CO₄³⁷⁺ as an even chain of five: a lower bound from the local energy of a combination of Slater functions

An electron moves around these fixed nuclei, with positions (x, y, z) in bohr:
  1: charge 6 at (0, 0, −0.905)
  2: charge 8 at (0, 0, −0.505)
  3: charge 8 at (0, 0, −0.105)
  4: charge 8 at (0, 0, 0.295)
  5: charge 8 at (0, 0, 0.695)
E is the ground-state energy. In atomic units, without the constant repulsion between the nuclei, H = −∇²/2 + V, where V is the sum over the nuclei of −(charge)/(distance from the nucleus). Write Δ for ∇².
A variational calculation with many Gaussians gives E ≈ −92.62 (computed). The task is to prove a lower bound without a basis set.

Terms that are alike share a coefficient, and are written as sums:
  Σ is over all the nuclei
  Σ_C is over nucleus 3
  Σ_D is over nucleus 4
  Σ_F is over nucleus 5
  Σ_K is over the pair (1, 2), 0.40 apart
  Σ_L is over the pair (2, 3), 0.40 apart
  Σ_M is over the pair (3, 4), 0.40 apart
  Σ_N is over the pair (4, 5), 0.40 apart
Inside a sum, a is the electron's distance from the first nucleus and b from the second. So |∇a| = 1 and Δa = 2/a, and c = ∇a·∇b is the cosine of the angle between the directions to the two nuclei. Also r² = x² + y² + z².

For a positive function P, which may have cusps but no kink across a surface, the local energy of φ = P is
  W = Hφ/φ = V − ΔP/(2P).
For any state ψ, integration by parts gives ⟨ψ|H − W|ψ⟩ = ∫|∇ψ − ψ∇φ/φ|²/2 ≥ 0, so E ≥ inf W (Barta's inequality). If P is a linear combination of fixed functions, W ≥ a given bound is one linear constraint on the coefficients for each point, so the best bound comes from linear programs, and needs no integrals. Only a few constraints are active. Adding a multiple of f to P changes W at the rate ((V − W)f − Δf/2)/P. The sum of these rates, weighted by the active constraints' Lagrange multipliers, is the rate at which the best bound starts to change, so it gives the coefficient's sign. The exception is an f that outgrows P far away, as a negative coefficient would then make P negative. Limits are for ε → 0⁺. Where W diverges, the constraint is that its leading coefficient is not negative, and the rates are those of that coefficient. The rates use the printed coefficients. Multipliers and optimized values are only computed. The multipliers add up to 1, apart from those where W diverges, and negligible ones are left out. “Proved” means that P > 0 and W ≥ the bound were verified for all configurations by interval arithmetic on boxes, with 1/r as a coordinate far away, and with each pole bounded through its coefficient. Proved bounds are rounded down, and the gaps and their percentages come from the bounds and E as printed.

Far away, W tends to −k²/2 if P falls off as exp(−kr), so the bound can only approach E if k ≤ √(−2E) ≈ 13.6. Start with equal orbitals on all the nuclei, P = Σ(exp(−12a)). At a nucleus, W has a pole with coefficient 12/P minus the charge. For one nucleus of each kind:
  nucleus 1: P ≈ 1.008, coefficient 5.905
  nucleus 2: P ≈ 1.017, coefficient 3.799
  nucleus 3: P ≈ 1.017, coefficient 3.799
  nucleus 4: P ≈ 1.017, coefficient 3.799
  nucleus 5: P ≈ 1.008, coefficient 3.905
No pole is negative, and E ≥ −125 is proved, which leaves a gap of 32 to the computed E. W is lowest at (0, 0, 0.09), 0.20 from nucleus 3, which is constraint (1).

Each new term comes from a scan of simple ones, with exponents and constants sized from the variational calculation. Every candidate in turn is added, with all the coefficients roughly optimized, and is set aside if that fails or makes them very large. One of the rest is picked by how close its bound comes to the computed E, with a penalty for a long formula. The other candidates shown are sampled afterwards, favouring those that gain, but leaving out any that beat it or nearly tie. Pairs of the candidates shown are tried too, though some may be skipped. A pair is kept only if it looks clearly better than those tried that include the term picked and have no tiny coefficient. The search also tries dropping a term that it added earlier. These tries are reported only when they are adopted.

Round 1. About 140 candidates are tried for a term βf, including these:
  f = Σ_L(exp(−2.4a − 9.6b)), Δf = Σ_L((−4.8/a − 19.2/b + 5.76(17 + 8c)) exp(−2.4a − 9.6b)).
  f = Σ_M((a + b)² exp(−6a − 6b)), Δf = Σ_M((4(a + b)/a − 12(a + b)²/a + 4(a + b)/b − 12(a + b)²/b + 4(1 + c) − 48(1 + c)(a + b) + 72(1 + c)(a + b)²) exp(−6a − 6b)). It outgrows P far away, so β ≥ 0.
  f = Σ_M(ab exp(−6a − 6b)), Δf = Σ_M((2a/b + 2b/a − 12a(2 + c) − 12b(2 + c) + 2c + 72ab(1 + c)) exp(−6a − 6b)). It outgrows P far away, so β ≥ 0.
  f = Σ_M(b² exp(−12a)), Δf = Σ_M((6 − 24b²/a + 144b² − 48bc) exp(−12a)). It outgrows P far away, so β ≥ 0.
With all the coefficients optimized again:
  f | rate at (1) | best β | bound
  Σ_L(exp(−2.4a − 9.6b)) | −1.3 | no gain (meaning under about 1% of what is left to gain)
  Σ_M((a + b)² exp(−6a − 6b)) | 1.8 | 30 | −117.5
  Σ_M(ab exp(−6a − 6b)) | 0.93 | 66 | −117.8
  Σ_M(b² exp(−12a)) | −4.1 | no gain
Keep Σ_M((a + b)² exp(−6a − 6b)), so that P = Σ(exp(−12a)) + β Σ_M((a + b)² exp(−6a − 6b)).
With β = 30, E ≥ −118 is proved, which leaves a gap of 25.
At the optimum, the active constraints are:
  (1) (0, 0, −0.34), 0.17 from nucleus 2: multiplier 0.94
  (2) (0, 0, −0.04), 0.065 from nucleus 3: multiplier 0.06

Round 2. About 140 candidates are tried for a term γf, including these:
  f = Σ_K((a + b) exp(−6a − 6b)), Δf = Σ_K((2/a + 2/b − 48 − 12a/b − 12b/a + 72a + 72b − 24c + 72ac + 72bc) exp(−6a − 6b)).
  f = Σ_L((a − b)² exp(−6a − 6b)), Δf = Σ_L((4(a − b)/a − 12(a − b)²/a − 4(a − b)/b − 12(a − b)²/b + 4(1 − c) + 72(1 + c)(a − b)²) exp(−6a − 6b)).
  f = Σ_K(b² exp(−12a)), Δf = Σ_K((6 − 24b²/a + 144b² − 48bc) exp(−12a)).
  f = Σ_L(ab exp(−6a − 6b)), Δf = Σ_L((2a/b + 2b/a − 12a(2 + c) − 12b(2 + c) + 2c + 72ab(1 + c)) exp(−6a − 6b)).
With all the coefficients optimized again:
  f | rates at (1), (2) | weighted sum | best γ | bound
  Σ_K((a + b) exp(−6a − 6b)) | 0.033, −0.050 | 0.028 | no gain
  Σ_L((a − b)² exp(−6a − 6b)) | −0.96, 0.26 | −0.89 | −4.6 | −112.9
  Σ_K(b² exp(−12a)) | −0.0011, −0.00062 | −0.0011 | no gain
  Σ_L(ab exp(−6a − 6b)) | 0.40, −0.13 | 0.37 | 18 | −112.4
Keep Σ_L(ab exp(−6a − 6b)), so that P = Σ(exp(−12a)) + β Σ_M((a + b)² exp(−6a − 6b)) + γ Σ_L(ab exp(−6a − 6b)).
With γ = 20 and β = 17, E ≥ −112.6 is proved, which leaves a gap of 20.
At the optimum, the active constraints are:
  (1) (0, 0, 0.51), 0.19 from nucleus 5: multiplier 0.56
  (2) (0, 0, 0.008), 0.11 from nucleus 3: multiplier 0.44

Round 3. About 140 candidates are tried for a term δf, including these:
  f = Σ_C(exp(−12a)), Δf = Σ_C((144 − 24/a) exp(−12a)).
  f = Σ_C(a² exp(−20a)), Δf = Σ_C((6 − 120a + 400a²) exp(−20a)).
  f = Σ_M(exp(−20a − 20b)), Δf = Σ_M((−40/a − 40/b + 800 + 800c) exp(−20a − 20b)).
  f = Σ_N((a² − b²) exp(−20a)), Δf = Σ_N((−120a + 40b²/a + 400a² − 400b² + 80bc) exp(−20a)).
  f = Σ_D(a² exp(−12a)), Δf = Σ_D((6 − 72a + 144a²) exp(−12a)).
  f = Σ_N(exp(−12a − 6b)), Δf = Σ_N((−24/a − 12/b + 180 + 144c) exp(−12a − 6b)).
  f = Σ_M((a + b) exp(−6a − 6b)), Δf = Σ_M((2/a + 2/b − 48 − 12a/b − 12b/a + 72a + 72b − 24c + 72ac + 72bc) exp(−6a − 6b)).
With all the coefficients optimized again:
  f | rates at (1), (2) | weighted sum | best δ | bound
  Σ_C(exp(−12a)) | −0.11, 6.4 | 2.8 | no gain
  Σ_C(a² exp(−20a)) | −0.00067, 0.18 | 0.079 | no gain
  Σ_M(exp(−20a − 20b)) | −0.00015, 0.13 | 0.057 | 77 | −111.3
  Σ_N((a² − b²) exp(−20a)) | 0.75, 0.24 | 0.53 | 0.47 | −112.2
  Σ_D(a² exp(−12a)) | 0.49, −0.015 | 0.27 | 29 | −110.0
  Σ_N(exp(−12a − 6b)) | 7.2, −0.12 | 4.0 | no gain
  Σ_M((a + b) exp(−6a − 6b)) | −0.13, 1.5 | 0.59 | 0.92 | −112.2
Keep Σ_D(a² exp(−12a)), so that P = Σ(exp(−12a)) + β Σ_M((a + b)² exp(−6a − 6b)) + γ Σ_L(ab exp(−6a − 6b)) + δ Σ_D(a² exp(−12a)).
With δ = 30, γ = 30 and β = −3, E ≥ −110.6 is proved, which leaves a gap of 18.
At the optimum, the active constraints are:
  (1) (0, 0, 0.053), 0.16 from nucleus 3: multiplier 0.5
  (2) (0, 0, −0.219), 0.11 from nucleus 3: multiplier 0.37
  (3) (0, 0, 0.21), 0.085 from nucleus 4: multiplier 0.13

Round 4. So far k = 12. Try other values in P = Σ(exp(−ka)) + β Σ_M((a + b)² exp(−0.5ka − 0.5kb)) + γ Σ_L(ab exp(−0.5ka − 0.5kb)) + δ Σ_D(a² exp(−ka)), optimizing the coefficients for each:
  k = 9.7: −107.2
  k = 10: −107.5
  k = 11: −108.6
  k = 12: −110.0
  k = 13: −111.2
Keep k = 9.7, so that P = Σ(exp(−9.7a)) + β Σ_M((a + b)² exp(−4.85a − 4.85b)) + γ Σ_L(ab exp(−4.85a − 4.85b)) + δ Σ_D(a² exp(−9.7a)).
With δ = 10, γ = 10 and β = −0.4, E ≥ −107.5 is proved, which leaves a gap of 15.
At the optimum, the active constraints are:
  (1) (0, 0, −0.242), 0.14 from nucleus 3: multiplier 0.74
  (2) (0, 0, 0.127), 0.17 from nucleus 4: multiplier 0.26

Round 5. About 140 candidates are tried for a term ηf, including these:
  f = r² exp(−9.7√(0.1 + r²)), Δf = (6 + 94.09r⁴/(0.1 + r²) + 9.7r⁴/((0.1 + r²)√(0.1 + r²)) − 67.9r²/√(0.1 + r²)) exp(−9.7√(0.1 + r²)).
  f = Σ_L((a − b)² exp(−4.85a − 4.85b)), Δf = Σ_L((4(a − b)/a − 9.7(a − b)²/a − 4(a − b)/b − 9.7(a − b)²/b + 4(1 − c) + 47.045(1 + c)(a − b)²) exp(−4.85a − 4.85b)).
  f = Σ_K(exp(−10a − 10b)), Δf = Σ_K((−20/a − 20/b + 200 + 200c) exp(−10a − 10b)).
  f = Σ_N((a − b) exp(−9.7a)), Δf = Σ_N((2/a − 19.4(a − b)/a − 2/b + 19.4(c − 1) + 94.09(a − b)) exp(−9.7a)).
  f = Σ_M(exp(−4.85a − 9.7b)), Δf = Σ_M((−9.7/a − 19.4/b + 23.5225(5 + 4c)) exp(−4.85a − 9.7b)).
  f = Σ_L(ab exp(−10a − 10b)), Δf = Σ_L((2a/b + 2b/a − 20a(2 + c) − 20b(2 + c) + 2c + 200ab(1 + c)) exp(−10a − 10b)).
With all the coefficients optimized again:
  f | rates at (1), (2) | weighted sum | best η | bound
  r² exp(−9.7√(0.1 + r²)) | −0.0060, −0.16 | −0.046 | −22 | −106.3
  Σ_L((a − b)² exp(−4.85a − 4.85b)) | −0.87, −0.077 | −0.66 | −9.5 | −104.1
  Σ_K(exp(−10a − 10b)) | −0.037, −0.000029 | −0.027 | no gain
  Σ_N((a − b) exp(−9.7a)) | 0.22, −2.9 | −0.59 | no gain
  Σ_M(exp(−4.85a − 9.7b)) | −0.46, 10 | 2.3 | 0.88 | −106.2
  Σ_L(ab exp(−10a − 10b)) | 0.091, −0.0040 | 0.066 | 39 | −104.5
Keep Σ_L((a − b)² exp(−4.85a − 4.85b)), so that P = Σ(exp(−9.7a)) + β Σ_M((a + b)² exp(−4.85a − 4.85b)) + γ Σ_L(ab exp(−4.85a − 4.85b)) + δ Σ_D(a² exp(−9.7a)) + η Σ_L((a − b)² exp(−4.85a − 4.85b)).
With η = −9, δ = 12, γ = 9 and β = −4.2, E ≥ −104.4 is proved, which leaves a gap of 12.
At the optimum, the active constraints are:
  (1) (0, 0, 0.423), 0.13 from nucleus 4: multiplier 0.58
  (2) (0, 0, 0.08), 0.19 from nucleus 3: multiplier 0.35
  (3) (0, 0, −0.19), 0.085 from nucleus 3: multiplier 0.04
  (4) (0.25, 0, 0.01), 0.28 from nucleus 3: multiplier 0.03

Round 6. About 140 candidates are tried for a term ζf, including these:
  f = Σ_M(a exp(−9.7b)), Δf = Σ_M((2/a − 19.4a/b + 94.09a − 19.4c) exp(−9.7b)).
  f = Σ_N(exp(−7.76a − 1.94b)), Δf = Σ_N((−15.52/a − 3.88/b + 3.7636(17 + 8c)) exp(−7.76a − 1.94b)).
  f = Σ_M(exp(−10a − 10b)), Δf = Σ_M((−20/a − 20/b + 200 + 200c) exp(−10a − 10b)).
  f = z² exp(−9.7√(0.03 + r²))/(0.03 + r²), Δf = (2/(0.03 + r²) − 67.9z²/((0.03 + r²)√(0.03 + r²)) − 14z²/(0.03 + r²)² + 94.09r²z²/(0.03 + r²)² + 48.5r²z²/((0.03 + r²)²√(0.03 + r²)) + 8r²z²/(0.03 + r²)³) exp(−9.7√(0.03 + r²)).
  f = Σ_F(a² exp(−9.7a)), Δf = Σ_F((6 − 58.2a + 94.09a²) exp(−9.7a)).
With all the coefficients optimized again:
  f | rates at (1), (2), (3), (4) | weighted sum | best ζ | bound
  Σ_M(a exp(−9.7b)) | 12, −8.3, −0.19, −0.15 | 4.0 | 0.14 | −103.8
  Σ_N(exp(−7.76a − 1.94b)) | 22, −3.8, −0.81, 0.00066 | 11 | 0.18 | −103.2
  Σ_M(exp(−10a − 10b)) | −0.48, 6.5, −0.92, −0.79 | 1.9 | 1.7 | −102.4
  z² exp(−9.7√(0.03 + r²))/(0.03 + r²) | −0.46, 17, 5.7, −7.2 | 5.7 | 0.056 | −103.9
  Σ_F(a² exp(−9.7a)) | 0.051, −0.064, −0.025, 0.058 | 0.0079 | no gain
Keep Σ_M(exp(−10a − 10b)), so that P = Σ(exp(−9.7a)) + β Σ_M((a + b)² exp(−4.85a − 4.85b)) + γ Σ_L(ab exp(−4.85a − 4.85b)) + δ Σ_D(a² exp(−9.7a)) + η Σ_L((a − b)² exp(−4.85a − 4.85b)) + ζ Σ_M(exp(−10a − 10b)).
With ζ = 1.7, η = −6, δ = 6, γ = 0 and β = 2, E ≥ −102.7 is proved, which leaves a gap of 10.

Round 7. The term Σ_M((a + b)² exp(−4.85a − 4.85b)) now adds little, as the others alone can reach −102.7.
Drop it, so that P = Σ(exp(−9.7a)) + γ Σ_L(ab exp(−4.85a − 4.85b)) + δ Σ_D(a² exp(−9.7a)) + η Σ_L((a − b)² exp(−4.85a − 4.85b)) + ζ Σ_M(exp(−10a − 10b)).
With ζ = 1.2, η = −10, δ = 7 and γ = 0.8, E ≥ −102.8 is proved, which leaves a gap of 10.
At the optimum, the active constraints are:
  (1) (0, 0, 0.44), 0.15 from nucleus 4: multiplier 0.91
  (2) (0.05, 0, 0.05), 0.16 from nucleus 3: multiplier 0.08
  (3) (0, 0, −0.18), 0.075 from nucleus 3: multiplier 0.01

Round 8. About 140 candidates are tried for a term βf, including these:
  f = z² exp(−9.7√(0.1 + r²))/(0.1 + r²), Δf = (2/(0.1 + r²) − 67.9z²/((0.1 + r²)√(0.1 + r²)) − 14z²/(0.1 + r²)² + 94.09r²z²/(0.1 + r²)² + 48.5r²z²/((0.1 + r²)²√(0.1 + r²)) + 8r²z²/(0.1 + r²)³) exp(−9.7√(0.1 + r²)).
  f = Σ_L(a² exp(−9.7b)), Δf = Σ_L((6 − 19.4a²/b + 94.09a² − 38.8ac) exp(−9.7b)).
  f = Σ_N((b − a) exp(−9.7b)), Δf = Σ_N((−2/a + 2/b − 19.4(b − a)/b + 19.4(c − 1) + 94.09(b − a)) exp(−9.7b)).
  f = Σ_N(exp(−1.94a − 7.76b)), Δf = Σ_N((−3.88/a − 15.52/b + 3.7636(17 + 8c)) exp(−1.94a − 7.76b)).
  f = Σ_N((a − b) exp(−9.7a)).
With all the coefficients optimized again:
  f | rates at (1), (2), (3) | weighted sum | best β | bound
  z² exp(−9.7√(0.1 + r²))/(0.1 + r²) | 0.0035, −0.81, 0.26 | −0.059 | no gain
  Σ_L(a² exp(−9.7b)) | −0.29, 5.2, −7.4 | 0.078 | no gain
  Σ_N((b − a) exp(−9.7b)) | 4.6, −0.088, −0.017 | 4.2 | 0.37 | −101.3
  Σ_N(exp(−1.94a − 7.76b)) | 4.3, −0.50, −0.092 | 3.9 | 0.54 | −101.4
  Σ_N((a − b) exp(−9.7a)) | 10, 1.5, 0.74 | 9.2 | 0.63 | −100.9
Keep Σ_N((a − b) exp(−9.7a)), so that P = Σ(exp(−9.7a)) + γ Σ_L(ab exp(−4.85a − 4.85b)) + δ Σ_D(a² exp(−9.7a)) + η Σ_L((a − b)² exp(−4.85a − 4.85b)) + ζ Σ_M(exp(−10a − 10b)) + β Σ_N((a − b) exp(−9.7a)).
With β = 0.6, ζ = 2, η = −8, δ = 4.6 and γ = 0, E ≥ −101 is proved, which leaves a gap of 8.4.

Round 9. The term Σ_L(ab exp(−4.85a − 4.85b)) now adds little, as the others alone can reach −100.9.
Drop it, so that P = Σ(exp(−9.7a)) + δ Σ_D(a² exp(−9.7a)) + η Σ_L((a − b)² exp(−4.85a − 4.85b)) + ζ Σ_M(exp(−10a − 10b)) + β Σ_N((a − b) exp(−9.7a)).
With β = 0.6, ζ = 2, η = −8 and δ = 4.6, E ≥ −101 is proved, which leaves a gap of 8.4.
At the optimum, the active constraints are:
  (1) (0, 0, −0.201), 0.096 from nucleus 3: multiplier 0.64
  (2) (0.124, 0, 0.073), 0.22 from nucleus 3: multiplier 0.32
  (3) (0.06, 0, 0.224), 0.093 from nucleus 4: multiplier 0.04

Round 10. About 140 candidates are tried for a term γf, including these:
  f = Σ_L(exp(−1.94a − 7.76b)), Δf = Σ_L((−3.88/a − 15.52/b + 3.7636(17 + 8c)) exp(−1.94a − 7.76b)).
  f = Σ_M(ab exp(−10a − 10b)), Δf = Σ_M((2a/b + 2b/a − 20a(2 + c) − 20b(2 + c) + 2c + 200ab(1 + c)) exp(−10a − 10b)).
  f = Σ_K(ab exp(−4.85a − 4.85b)), Δf = Σ_K((2a/b + 2b/a − 9.7a(2 + c) − 9.7b(2 + c) + 2c + 47.045ab(1 + c)) exp(−4.85a − 4.85b)).
  f = Σ_C(exp(−9.7a)), Δf = Σ_C((94.09 − 19.4/a) exp(−9.7a)).
  f = Σ_L(exp(−7.76a − 1.94b)), Δf = Σ_L((−15.52/a − 3.88/b + 3.7636(17 + 8c)) exp(−7.76a − 1.94b)).
With all the coefficients optimized again:
  f | rates at (1), (2), (3) | weighted sum | best γ | bound
  Σ_L(exp(−1.94a − 7.76b)) | 18, −1.8, −2.9 | 11 | 0.24 | −99.6
  Σ_M(ab exp(−10a − 10b)) | −0.00090, 0.11, 0.0052 | 0.035 | 50 | −99.2
  Σ_K(ab exp(−4.85a − 4.85b)) | −0.15, −0.017, −0.015 | −0.10 | no gain
  Σ_C(exp(−9.7a)) | 11, −1.1, −5.9 | 6.5 | 0.33 | −99.6
  Σ_L(exp(−7.76a − 1.94b)) | −2.5, −0.73, −0.33 | −1.8 | −0.21 | −100.5
Keep Σ_M(ab exp(−10a − 10b)), so that P = Σ(exp(−9.7a)) + δ Σ_D(a² exp(−9.7a)) + η Σ_L((a − b)² exp(−4.85a − 4.85b)) + ζ Σ_M(exp(−10a − 10b)) + β Σ_N((a − b) exp(−9.7a)) + γ Σ_M(ab exp(−10a − 10b)).
With γ = 50, β = 0.6, ζ = 1, η = −9.5 and δ = 0, E ≥ −99.4 is proved, which leaves a gap of 6.8.

In all, P = Σ(exp(−9.7a)) − 9.5 Σ_L((a − b)² exp(−4.85a − 4.85b)) + Σ_M(exp(−10a − 10b)) + 0.6 Σ_N((a − b) exp(−9.7a)) + 50 Σ_M(ab exp(−10a − 10b))
gives E ≥ −99.4. The gap is 7.3% of the binding energy, −E.